Two-sided bounds for a Dirac particle in the Deutsch potential

In the continuum in three dimensions (ħ = c = 1, unit mass), the radial Dirac equations are G′ + κG/r = (1 + E − V)F and F′ − κF/r = (1 − E + V)G, with V = −0.9(1 − e^(−0.2r))/r. Bound the lowest level above −1 for κ = −1 (1s1/2), κ = −2 (2p3/2) and κ = 1 (2p1/2). Errors are relative to the binding energy 1 − E.

Bounds are rounded outwards (lower ones down, upper ones up). Errors come from the printed numbers.

Eliminating F shows that Q = ∫[(G′ + κG/r)²/(1 + E − V) + (1 − E + V)G²] dr vanishes on an eigenfunction. Its denominator is positive for E > −1, as V ≤ 0. Completing the square with any guess y(r) for −F/G gives Q ≥ ∫(1 + y²)(L − E)G² dr, where L = V + (1 − y² + y′ − 2κy/r)/(1 + y²). So E ≥ inf L. Since Q falls as E rises, any G with Q < 0 at a trial energy under 1 puts a level below it (Talman's minimax). Averages are taken in G². From a simple start, and with coefficients from convex optimization, each step adds the term that does best and can be rounded and proved in interval arithmetic, with near ties going to the shorter formula. A few of the others, picked by rank, are compared with it, using unrounded and uncertified optima. The tables give L at a few radii, the lower bound's error, and the time to round and prove it. Errors are measured from the middle of a validated node count's interval.

Take κ = −1 (1s1/2). As V ≥ −0.9/r, E ≥ √(1 − 0.9²) ≥ 0.435 (585%).
1. With y = 0.1, L = V + (0.99 + 0.2/r)/1.01 ≥ 0.9054, tightest at r ≈ 4.4.
2. Adding e^(−0.2r) removes 94% of the error. That gain would be 98% as large with r/√(100 + r²) and 55% with r/(2 + r). With y = 0.152 − 0.1508e^(−0.2r), y′ + 2y/r = 0.304/r + 0.03016(r − 10)e^(−0.2r)/r and L ≥ 0.9168, tightest at r ≈ 6.5.
3. Adding e^(−0.05r) removes 77% of the error. That gain would be 99.7% as large with 1/(10 + r) and 18% with r/√(4 + r²). With y = 0.2 − 0.116e^(−0.2r) − 0.0769e^(−0.05r), y′ + 2y/r = 0.4/r + 0.0232(r − 10)e^(−0.2r)/r + 0.003845(r − 40)e^(−0.05r)/r and L ≥ 0.91734, tightest at r ≈ 2.9 and 8.7.
4. Adding r/(100 + r²) removes 88% of the error. That gain would be 90% as large with r e^(−0.5r) and 25% with r/√(100 + r²). With y = 0.204 − 0.163e^(−0.2r) − 0.03944e^(−0.05r) − 0.4062r/(100 + r²), y′ + 2y/r = 0.408/r + 0.0326(r − 10)e^(−0.2r)/r + 0.001972(r − 40)e^(−0.05r)/r − 0.4062(300 + r²)/(100 + r²)² and L ≥ 0.917485, tightest at r ≈ 5.1 and 11.
A node count gives 0.9175040 < E < 0.9175041.
step | L(1) | L(3.3) | L(5.9) | L(9.5) | L(20) | error | time
1 | 1.0151 | 0.9084 | 0.9081 | 0.9205 | 0.9459 | 15% | 8 ms
2 | 0.91693 | 0.91747 | 0.91684 | 0.91771 | 0.92739 | 0.85% | 70 ms
3 | 0.92115 | 0.91736 | 0.91742 | 0.91736 | 0.91819 | 0.20% | 0.1 s
4 | 0.917748 | 0.917504 | 0.917488 | 0.917495 | 0.917787 | 0.023% | 0.2 s
G = r e^(−0.22r) has ⟨V⟩ = −2673/25600 ≈ −0.104414 and ⟨0.22²/(1.9196 − V)⟩ ≈ 0.023917, whose sum is below −0.0804, so E ≤ 0.9196 (2.5%). G = r e^(−0.316√(r² + 36)) has ⟨V⟩ ≈ −0.10619384 and ⟨(0.316r/√(36 + r²))²/(1.917522 − V)⟩ ≈ 0.02371561, whose sum is below −0.082478, so E ≤ 0.917522 (0.022%). The Schrödinger equation gives about 0.917646, rest mass included, which these bounds exclude even without the node count.

Take κ = −2 (2p3/2). As V ≥ −0.9/r, E ≥ √(1 − (0.9/2)²) ≥ 0.8930 (99%).
1. With y = 0.12, L = V + (0.9856 + 0.48/r)/1.0144 ≥ 0.9407, tightest at r ≈ 8.8.
2. Adding r/√(100 + r²) removes 96% of the error. That gain would be 98% as large with r e^(−0.05r). With y = 0.022 + 0.1288r/√(100 + r²), y′ + 4y/r = 0.088/r + 0.5152(125 + r²)/(100 + r²)^(3/2) and L ≥ 0.94603, tightest at r ≈ 4.6 and 12.
3. Adding r/(10 + r) removes 45% of the error. That gain would be 99% as large with 1/(5 + r). With y = 0.0205 + 0.096r/√(100 + r²) + 0.04984r/(10 + r), y′ + 4y/r = 0.082/r + 0.384(125 + r²)/(100 + r²)^(3/2) + 0.09968(25 + 2r)/(10 + r)² and L ≥ 0.94612, tightest at r ≈ 5.4 and 12.
A node count gives 0.94622978 < E < 0.94622979.
step | L(3) | L(6.4) | L(10) | L(15) | L(20) | error | time
1 | 0.9940 | 0.9440 | 0.9411 | 0.9461 | 0.9511 | 10% | 10 ms
2 | 0.94739 | 0.94620 | 0.94609 | 0.94621 | 0.94694 | 0.37% | 90 ms
3 | 0.94808 | 0.94616 | 0.94616 | 0.94616 | 0.94637 | 0.20% | 0.2 s
G = r² e^(−0.22r) has ⟨V⟩ ≈ −0.0768830 and ⟨0.22²/(1.94704 − V)⟩ ≈ 0.0239171, whose sum is below −0.05296, so E ≤ 0.94704 (1.5%). G = r² e^(−0.296√(r² + 64)) has ⟨V⟩ ≈ −0.079304857 and ⟨(0.296r/√(64 + r²))²/(1.9462344 − V)⟩ ≈ 0.025539246, whose sum is below −0.0537656, so E ≤ 0.9462344 (0.0086%).

Take κ = 1 (2p1/2).
1. With y = −1.41/r + 0.11, y′ − 2y/r = 4.23/r² − 0.22/r and L ≥ 0.9397, tightest at r ≈ 8.5.
2. Adding r/√(100 + r²) removes 96% of the error. That gain would be 99% as large with r e^(−0.05r). With y = −1.41/r + 0.012 + 0.1345r/√(100 + r²), y′ − 2y/r = 4.23/r² − 0.024/r − 0.269(50 + r²)/(100 + r²)^(3/2) and L ≥ 0.94546, tightest at r ≈ 4.6 and 11.
3. Adding r/(10 + r) removes 51% of the error. That gain would be 84% as large with r/(2500 + r²). With y = −1.411/r + 0.0095 + 0.094r/√(100 + r²) + 0.0634r/(10 + r), y′ − 2y/r = 4.233/r² − 0.019/r − 0.188(50 + r²)/(100 + r²)^(3/2) − 0.1268(5 + r)/(10 + r)² and L ≥ 0.94558, tightest at r ≈ 5.2 and 12.
A node count gives 0.94569622 < E < 0.94569623.
step | L(3) | L(6.3) | L(9.9) | L(15) | L(20) | error | time
1 | 0.9863 | 0.9428 | 0.9405 | 0.9466 | 0.9523 | 11% | 40 ms
2 | 0.94658 | 0.94561 | 0.94549 | 0.94577 | 0.94677 | 0.44% | 0.1 s
3 | 0.94698 | 0.94564 | 0.94563 | 0.94564 | 0.94588 | 0.21% | 0.2 s
G = r² e^(−0.23r) has ⟨V⟩ = −260498/3294225 ≈ −0.0790772 and ⟨(3/r − 0.23)²/(1.94647 − V)⟩ ≈ 0.0255459, whose sum is below −0.05353, so E ≤ 0.94647 (1.4%). G = r² e^(−0.3√(r² + 64)) has ⟨V⟩ ≈ −0.079802946 and ⟨(3/r − 0.3r/√(64 + r²))²/(1.945703 − V)⟩ ≈ 0.025505850, whose sum is below −0.054297, so E ≤ 0.945703 (0.012%).

Without the node counts, the best bounds above put E(−2) − E(−1) between 0.02859 and 0.02875, and E(1) − E(−2) between −0.00066 and −0.00041, which fixes the sign of this spin–orbit splitting.